Order of two Bloch levels at Γ in a face-centred orthorhombic lattice with space group Fdd2

A particle in the infinite continuum has H = −∇² + V, with

V = 1.5 C₁ + C₂
C₁ = cos(x + y) cos z + cos(x − y) sin z
C₂ = cos(3x + y) cos z − cos(3x − y) sin z

The coordinates are the phases bᵢ·r of the conventional cell's reciprocal basis, so ∇² = ∂x² + 1.5∂y² + 2∂z², with energies in units of ħ²b₁²/2m. Reciprocal vectors G = (h, j, l) have integer entries that are all even or all odd, and |G|² = h² + 1.5j² + 2l².

At Bloch vector k = (0, 0, 0), sector A is even under (x, y, z) → (−x + π/2, y + π/2, z + π/2), and odd under (−x, −y, z). Sector B is even under (−x, −y, z), and odd under (−x + π/2, y + π/2, z + π/2). Bound their lowest levels, E_A and E_B, and Δ = E_B − E_A.

Bounds are rounded outwards (lower ones down, upper ones up), and each term in a sum's upper bound is rounded up. Percentages and bounds on Δ come from the printed numbers.

Term by term V ≥ −(1.5×2 + 1×2) = −5, and subdividing the cell proves V ≥ v = −2.55.

Sector A has symmetrized waves of kinetic energy 4, 4.5, 4.5, …, of which five are needed.

function | kinetic energy t | mean square
f₁ = sin 2x | 4 | 1/2
f₂ = sin(x + y) sin z + sin(x − y) cos z | 4.5 | 1/2
f₃ = sin(x + y) cos z − sin(x − y) sin z | 4.5 | 1/2
f₄ = sin(3x + y) cos z + sin(3x − y) sin z | 12.5 | 1/2
f₅ = sin(5x + y) cos z − sin(5x − y) sin z | 28.5 | 1/2

C₁f₁ = (1/2) f₂ + (1/2) f₄
C₂f₁ = −(1/2) f₃ + (1/2) f₅
Vf₁ = 0.75 f₂ − 0.5 f₃ + 0.75 f₄ + 0.5 f₅

So f₁ has energy θ = 4, and squared couplings (after normalization) w₂ = 0.75² = 0.5625, w₃ = 0.5² = 0.25, w₄ = 0.75² = 0.5625 and w₅ = 0.5² = 0.25. W = V − v is nonnegative with mean 2.55 in f₁, so Cauchy–Schwarz gives W ≥ |Wf₁⟩⟨Wf₁|/⟨f₁, Wf₁⟩ (Aronszajn). This rank-one term lifts the lowest level of −∇² + v from 1.45 to at least E, for any E between that and the next level, 1.95, at which Σ w/(t + v − E) ≤ 2.55²/(E − 1.45) − 2.55. At E = 1.88 the left side is 0.8125/0.07 + 0.5625/8.07 + 0.25/24.07 ≤ 11.608 + 0.070 + 0.011 = 11.689 and the right is at least 12.572, so E_A ≥ 1.88. V averages 0 in f₂, so f₁ + u f₂ has energy (4 + 1.5 u + 4.5 u²)/(1 + u²), and u = −0.72 gives E_A ≤ 3.46.

Sector B starts at t = 4, 4.5, 4.5, …, of which five are needed.

function | t | mean square
g₁ = cos 2x | 4 | 1/2
g₂ = cos(x + y) cos z − cos(x − y) sin z | 4.5 | 1/2
g₃ = cos(x + y) sin z + cos(x − y) cos z | 4.5 | 1/2
g₄ = cos(3x + y) cos z + cos(3x − y) sin z | 12.5 | 1/2
g₅ = cos(5x + y) cos z − cos(5x − y) sin z | 28.5 | 1/2

C₁g₁ = (1/2) g₃ + (1/2) g₄
C₂g₁ = (1/2) g₂ + (1/2) g₅
Vg₁ = 0.5 g₂ + 0.75 g₃ + 0.75 g₄ + 0.5 g₅

Here θ = 4, and w₂ = 0.5² = 0.25, w₃ = 0.75² = 0.5625, w₄ = 0.75² = 0.5625 and w₅ = 0.5² = 0.25. Now W has mean 2.55, and E = 1.88 lies between 1.45 and 1.95. The sum is 0.8125/0.07 + 0.5625/8.07 + 0.25/24.07 ≤ 11.608 + 0.070 + 0.011 = 11.689, against 2.55²/0.43 − 2.55 ≥ 12.572, so E_B ≥ 1.88. V averages 0 in g₃, so g₁ + u g₃ has energy (4 + 1.5 u + 4.5 u²)/(1 + u²), and u = −0.72 gives E_B ≤ 3.46.

So far −1.58 ≤ Δ ≤ 1.58, which leaves the order open. Now let P project on a sector's n functions of least kinetic energy, listed above or not. Ritz's upper bound ignores the rest. Schur's lower bound keeps the couplings to them, but lowers V to −2.55 among them. Aronszajn's lowers W = V + 2.55 ≥ 0 to WP(PWP)⁻¹PW, and also bounds the second level, which Temple's inequality needs.

sector | n | Ritz (upper) | Schur | Aronszajn | Temple | (upper − best lower)/splitting | time
A | 1 | 4.00 | 1.60 | 1.88 | no bound | 2203% | 4 ms
A | 3 | 3.32 | 3.20 | 3.20 | 2.49 | 125% | 4 ms
A | 8 | 3.247 | 3.228 | 3.228 | 2.971 | 20% | 4 ms
A | 18 | 3.2379 | 3.2299 | 3.2300 | 3.0861 | 8.2% | 5 ms
A | 41 | 3.230700 | 3.230656 | 3.230656 | 3.229255 | 0.046% | 8 ms
A | 94 | 3.23065897 | 3.23065870 | 3.23065870 | 3.23064353 | 0.00028% | 19 ms
B | 1 | 4.00 | 1.60 | 1.88 | no bound | 2203% | 4 ms
B | 3 | 3.32 | 2.78 | 2.93 | −1.21 | 405% | 4 ms
B | 7 | 3.189 | 3.119 | 3.123 | 2.520 | 69% | 4 ms
B | 16 | 3.145 | 3.133 | 3.133 | 2.930 | 12% | 5 ms
B | 36 | 3.134510 | 3.134440 | 3.134441 | 3.132075 | 0.072% | 8 ms
B | 81 | 3.1344467 | 3.1344450 | 3.1344450 | 3.1343498 | 0.0018% | 17 ms

Hence −0.09621397 ≤ Δ ≤ −0.09621200, and B is lower. Among all the levels at this k (uncertified), E_A is band 3 and E_B is band 2.

First-order perturbation theory gives Δ = 0, missing the splitting. Second order gives 4 − 0.8125/0.5 − 0.5625/8.5 − 0.25/24.5 ≈ 2.2986 for A, which is provably too low, by about 969% of |Δ|. For B it gives 4 − 0.8125/0.5 − 0.5625/8.5 − 0.25/24.5 ≈ 2.2986, which is provably too low, by about 869% of |Δ|.

Against E_B ≈ 3.1344, at n = 7 the Ritz value, 3.1883, is 0.0539 too high and the Schur bound, 3.1195, is 0.0149 too low. The omitted part of the state has mean kinetic energy 14 and mean potential −0.3 (uncertified), where the bound assumes −2.55. Giving every omitted function the least of their kinetic energies, 12.5, makes the Schur bound 3.0893, which multiplies its error by 3.0. Using the floor −5 instead makes the Schur bound 3.0881, which multiplies its error by 3.1.